A ring of 16 squares around 1/2 of a flux quantum

A B C D E
F ○ ○ G H
I ○ ○ J ·
K L M N ·
O P · · ·

A flux f = 1/2 threads the hole ○, and the lettered unit squares are field-free, with Neumann walls. Bound the lowest eigenvalue λ₁ of the continuum magnetic Laplacian.

Bounds, including those on the difference between two levels, are rounded outwards (lower ones down, upper ones up). Gaps and that difference come from the printed bounds.

For an upper bound, let ψ have constant modulus, and let its phase change only across the strips from the hole to the outside: B, C, F, I, J and M of length 1; GH and LP of length 2. They add like resistors, to Σ1/length = 7, so λ₁ ≤ π²/(16×7) ≤ 0.0882.

From below, split ψ into its means on the squares and a remainder, which costs at least π². That gives 1/λ₁ ≤ 1/a + 1/π², where a is the lowest level of the squares' graph Laplacian, with the phase π on KL and OP. Less 0.0484, that matrix has these Gaussian pivots:

square | neighbours | diagonal | pivot
A | B F | 1.9516 | 1.952
B | A C | 1.9516 | 1.439
C | B D | 1.9516 | 1.257
D | C E G | 2.9516 | 2.156
E | D H | 1.9516 | 1.488
F | A I | 1.9516 | 1.107
G | D H J | 2.9516 | 2.316
H | E G | 1.9516 | 0.514
I | F K | 1.9516 | 0.982
J | G N | 1.9516 | 0.816
K | I L O | 2.9516 | 1.851
L | K M P | 2.9516 | 2.411
M | L N | 1.9516 | 1.537
N | J M | 1.9516 | 0.098
O | K P | 1.9516 | 1.200
P | L O | 1.9516 | 0.0010

All 16 are positive, so a > 0.0484 and λ₁ ≥ 0.0481. On Crouzeix–Raviart triangles of diameter h:

h | edges | Liu's bound | linear Ritz | gap/Ritz | time
1 | 110 | 0.0520 | 0.0610 | 15% | 10 ms
1/2 | 412 | 0.0543 | 0.0579 | 6.2% | 20 ms
1/4 | 1592 | 0.0552 | 0.0567 | 2.6% | 60 ms
1/8 | 6256 | 0.05569 | 0.05625 | 1.0% | 0.2 s

Given Liu's bound on a higher level, Lehmann–Goerisch with quartic elements encloses two.

f | graph bound | given | λ₁ | λ₂ | strips' bound
1/10 | 0.00213 | λ₃ ≥ 0.328 | 0.002536 to 0.002537 | 0.1752 to 0.1753 | π²/2800 ≤ 0.00353
1/5 | 0.00853 | λ₃ ≥ 0.359 | 0.01010 to 0.01011 | 0.1481 to 0.1482 | π²/700 ≤ 0.0141
3/10 | 0.0189 | λ₃ ≥ 0.394 | 0.02257 to 0.02258 | 0.1178 to 0.1179 | 9π²/2800 ≤ 0.0318
2/5 | 0.0333 | λ₃ ≥ 0.423 | 0.03958 to 0.03959 | 0.08912 to 0.08913 | π²/175 ≤ 0.0564
9/20 | 0.0417 | λ₃ ≥ 0.431 | 0.04924 to 0.04926 | 0.07643 to 0.07645 | 81π²/11200 ≤ 0.0714
1/2 | 0.0481 | λ₃ ≥ 0.434 | 0.05596 to 0.05597 | 0.06871 to 0.06872 | π²/112 ≤ 0.0882

At f = 1/2 they avoid crossing by 0.0127 to 0.0128, and the lower quartic state has these probabilities, in percent and uncertified (rounding makes the sum 100.1%):

<0.1  0.7  3.3  6.5  8.0
 0.7    ○    ○  8.1  8.6
 3.3    ○    ○  9.7    ·
 6.5  8.1  9.7 10.3    ·
 8.0  8.6    ·    ·    ·